Quantum bond vibrations in a C₂₃H₁₃⁻ skeleton with six six-membered rings

In a Su–Schrieffer–Heeger model without Coulomb terms, 24 π electrons in all, each of spin ½, move on 23 carbon atoms, bonded along 1–2–3–4–5–6–7–8–9–10–1, 2–23–22–21–4, 3–8, 5–17–16–15–14–6, 7–11–12–13–14, 13–20–19–18–15. The one-electron matrix h has −t on each of the 28 bonds, and each t is the coordinate of its own untruncated oscillator, with the potential (t − 1)²/κ and the quantum ω. In units of an unstrained bond's hopping, κ = 0.8 and ω = 0.1. Enclose the ground energy E, counted from the free oscillators' zero-point energy.

Bounds are rounded outwards (lower ones down, upper ones up), and both terms of a bond's energy are rounded so as to lower it. The tables' gaps come from the printed numbers.

At t = 1, det(x + h) = x(x − 1)²(x + 1)²(x² − x − 1)(x² + x − 1)(x² − x − 3)(x² + x − 3)(x⁴ − 5x² + 5)(x⁶ − 11x⁴ + 31x² − 18). The occupied Hückel levels are −2.621, −2.303, −1.902, −1.830, −1.618, −1.303, −1.176, −1.000, −1.000, −0.885, −0.618, 0, which before rounding give −32.509. A Lewis structure that doubles 2–23, 3–8, 4–5, 6–14, 7–11, 9–10, 12–13, 15–18, 16–17, 19–20, 21–22, at t = 1.8, gives E ≤ −11·2.8 = −30.8.

At any geometry the electrons' energy is at least −tr|X| + μ, with X = h − μ, and tr|X| ≤ tr(A + XA⁻¹X)/2 for every matrix A > 0. That is quadratic in the t's, so H lies above a set of softened harmonic oscillators. For μ = 0 and a diagonal A, each atom adds −A/2. A bond gains −ct², with c the mean of 1/A on its two atoms, and its ground energy is −c/(1 − κc) + (ω/2)(√(1 − κc) − 1).
A = 2.4, as in McClelland's bound, gives E ≥ −23·1.2 − 28(0.625 + 0.0092) = −45.3576. Better, take A = 2.2 on the 13 atoms with two bonds and 2.6 on the ten atoms with three bonds:
eight bonds of type 2–2: c = 5/11, 1 − κc = 7/11, energy −0.7143 − 0.0102
ten bonds of type 2–3: c = 60/143, 1 − κc = 95/143, energy −0.6316 − 0.0093
ten bonds of type 3–3: c = 5/13, 1 − κc = 9/13, energy −0.5556 − 0.0084
So E ≥ −(13·2.2 + 10·2.6)/2 − 8·0.7245 − 10·0.6409 − 10·0.564 = −45.145.

From above, relaxing the bonds to t = 1 + κp, with p the bond order, moves the levels to −3.76, −3.36, −2.80, −2.68, −2.43, −1.94, −1.70, −1.54, −1.48, −1.30, −0.97, 0, at an elastic cost of 7.696. From the unrounded levels, that determinant gives E ≤ −40.192, and mixing in states with one phonon and one electron–hole pair gives E ≤ −40.295 (40 ms). The unrounded levels' HOMO–LUMO gap goes from 0.618 to 0.968. The tables give upper minus lower bound relative to the upper bound's gain over Hückel, here 7.786. The choice A = |X|, with μ at the Fermi level, makes the inequality exact at one geometry. At the relaxed one its diagonal is 1.93, 2.33, 2.26, 2.27, 2.22, 2.27, 2.22, 2.27, 1.94, 2.06, 2.00, 1.95, 2.31, 2.26, 2.31, 1.95, 2.00, 1.92, 2.06, 1.92, 1.94, 2.06, 1.93. The first two rows are worked above, and each later bound is a separate certificate with a full matrix A.
A | E ≥ | gap
a number | −45.3576 | 65%
by number of bonds | −45.145 | 62%
|X| with every t ≈ 1.46 | −40.787 | 6.3%
|X| at the relaxed geometry | −40.642 | 4.5%
optimized (50 ms) | −40.623 | 4.2%

At the relaxed geometry the comparison potential touches the true one and is convex, so for classical nuclei that geometry is the global minimum (to 10⁻⁶ in energy). The optimized A leaves frequencies of 0.56 to 0.83 times ω. Against the determinant it loses 0.431, 2.9% of that in the potential's minimum and 97.1% in zero-point energy, while the phonon admixture gains 0.103. Uncertified:
bonds | Hückel p | relaxed t | mean t in the lower bound
1–2, 2–23 | 0.55 | 1.43 | 1.43
1–10, 22–23 | 0.69 | 1.57 | 1.56
2–3 | 0.53 | 1.43 | 1.43
3–4, 3–8 | 0.53 | 1.42 | 1.41
4–5, 7–8 | 0.46 | 1.35 | 1.35
4–21, 8–9 | 0.61 | 1.50 | 1.49
5–6, 6–7 | 0.53 | 1.43 | 1.42
5–17, 7–11 | 0.57 | 1.44 | 1.44
6–14 | 0.54 | 1.42 | 1.42
9–10, 21–22 | 0.65 | 1.50 | 1.50
11–12, 16–17 | 0.73 | 1.60 | 1.59
12–13, 15–16 | 0.53 | 1.40 | 1.40
13–14, 14–15 | 0.52 | 1.43 | 1.42
13–20, 15–18 | 0.57 | 1.47 | 1.46
18–19, 19–20 | 0.67 | 1.54 | 1.53

one change | range of relaxed t | E ≥, relaxed A | E ≥, optimized A | E ≤ | gap
ω = 0.03 | as above | −40.328 | −40.325 | −40.225 | 1.3%
ω = 0.3 | as above | −41.539 | −41.423 | −40.467 | 12%
ω = 0.5 | as above | −42.436 | −42.170 | −40.610 | 19%
ω = 1 | as above | −44.678 | −43.902 | −40.893 | 36%
κ = 0.1 | 1.05 to 1.07 | −33.535 | −33.535 | −33.486 | 5.0%
κ = 0.2 | 1.09 to 1.15 | −34.557 | −34.555 | −34.461 | 4.8%
κ = 0.3 | 1.14 to 1.22 | −35.576 | −35.572 | −35.436 | 4.6%
κ = 1.2 | 1.52 to 1.91 | −44.686 | −44.643 | −44.176 | 4.0%
κ = 1.5 | 1.64 to 2.16 | unstable | −47.657 | −47.087 | 3.9%